Glauber dynamics of the three-state Potts model on the martini lattice

Every site of the martini lattice, a honeycomb with every second site replaced by a triangle (each triangle site has 2 triangle bonds and 1 linking bond; each lone site has 3 linking bonds) has a colour a, b or c. A configuration's weight has a factor 6/5 per triangle bond with equal colours and 6 per linking bond with equal colours. At rate 1 each site is redrawn given the rest. Bound the generator's least nonzero decay rate Δ, for all large periodic systems whose sides are multiples of 6 cells.

All bounds and ranges are rounded outwards (lower limits down, upper ones up). The percentage width comes from the printed bounds.

Dobrushin's bound. A one-site difference between two coupled copies heals at rate 1. It spreads to a neighbour no faster than its influence, the total variation by which it changes that neighbour's law. So Δ ≥ 1 − Σ influence. Throughout, outside neighbours are treated as independent, even if shared or adjacent, which only adds cases. A site's law, as one neighbour (the partner) changes, with one row for each value of its odds, up to symmetry:
other neighbours | odds a:b:c without the partner | odds if the partner is a, b, c | influence (decimals rounded up)
triangle site, triangle bond:
triangle a, linking b | 6:30:5 | 36:150:25, 6:36:5, 1:5:1 | 546/9917
triangle a, linking a | 36:5:5 | 216:25:25, 36:6:5, 36:5:6 | 288/6251
triangle site, linking bond:
triangle ab | 6:6:5 | 36:6:5, 6:36:5, 1:1:5 | 30/47
triangle aa | 36:25:25 | 216:25:25, 36:150:25, 36:25:150 | 0.6415
lone site, linking bond:
linking ab | 6:6:1 | 36:6:1, 6:36:1, 1:1:1 | 30/43
linking aa | 36:1:1 | 216:1:1, 36:6:1, 36:1:6 | 720/4687
With the largest influences rounded up, weighting triangle and lone sites 3:5 multiplies each term by the neighbour's weight over the site's, and 1 − max(2·0.0551 + (5/3)·30/43, (9/5)·0.6415) is about −0.27, so it fails.

Pairs. Minus the generator is a sum H of projectors hₓ = 1 − (conditional average over site x), which commute unless adjacent, so H² ≥ H + Σ{h,h′} over bonds. Also {h,h′} ≥ −c(th + h′/t) for any t > 0, with c the two sites' maximal correlation given the rest. The largest distinct values:
bond | their odds without each other | joint weights | c²
triangle | 36:5:5, 30:6:5 | [[1296,216,180], [150,36,25], [150,30,30]] | 0.00246
triangle | 6:30:5, 6:30:5 | [[36,150,25], [150,900,125], [25,125,25]] | 0.00288
triangle | 6:30:5, 30:6:5 | [[36,6,5], [150,36,25], [25,5,5]] | 0.00227
triangle | 6:30:5, 5:30:6 | [[36,180,36], [150,1080,180], [25,150,36]] | 0.00284
linking | 36:25:25, 6:6:1 | [[1296,216,36], [150,900,25], [150,150,150]] | 0.4393
linking | 36:25:25, 1:6:6 | [[216,216,216], [25,900,150], [25,150,900]] | 0.4133
linking | 6:6:5, 6:6:1 | [[36,6,1], [6,36,1], [5,5,5]] | 0.4453
linking | 6:6:5, 6:1:6 | [[216,6,36], [36,36,36], [30,5,180]] | 0.4296
So c ≤ 0.0537 on triangle bonds and 0.6674 on linking bonds. Then weighting triangle and lone sites 3:5 multiplies each term by the neighbour's weight over the site's, and 1 − max(2·0.0537 + (5/3)·0.6674, (9/5)·0.6674) is about −0.22, so it fails.

Clusters. A semidefinite program shares the products in H² among the bonds and the connected sets of k sites, so that each set's Σb{h,h′} + Σah is ≥ 0 for every boundary. Then Δ ≥ 1 − Σa, summed over the sets that contain a site.
k | shapes | boundary cases | Δ ≥ (each a constant) | Δ ≥ (each a depends on the neighbours) | unknowns in the latter | seconds
2 | 2 | 81 | fails (≈ −0.21) | fails (≈ −0.051) | 63 | 0.09
3 | 3 | 316 | 0.0724 | 0.0904 | 195 | 5
Without the positive products of non-neighbours, k = 3 gives none.

Upper bound. Δ ≤ ⟨H²⟩/⟨H⟩ for any test function. Take Σεₓuₓ, with u = 1, 0, 0 on a, b, c and ε of one sign, of size 1:2 on triangle and lone sites. With dₓ = hₓuₓ, the ratio is 1 + 2Σ_bonds Re(ε*ε′)⟨dd′⟩/Σ_sites |ε|²⟨d²⟩. Each average lies between its extremes over all boundary conditions of a surrounding patch:
patch | ⟨d²⟩ triangle | ⟨d²⟩ lone | ⟨dd′⟩ triangle | ⟨dd′⟩ linking | Δ ≤
6 sites (0.02 s) | 0.104 to 0.177 | 0.0597 to 0.0691 | −0.00862 to −0.00311 | −0.0439 to −0.0365 | 0.435
10 sites (0.06 s) | 0.126 to 0.145 | 0.0614 to 0.0686 | −0.00586 to −0.0046 | −0.0437 to −0.0372 | 0.332
12 sites (0.3 s) | 0.127 to 0.144 | 0.0615 to 0.0685 | −0.00582 to −0.00463 | −0.0435 to −0.0377 | 0.320
Per cell, the last is 1 + (−6·0.00463 − 12·0.0377)/(3·0.144 + 4·0.0685). So 0.0904 ≤ Δ ≤ 0.320, a width of 72% of the upper bound.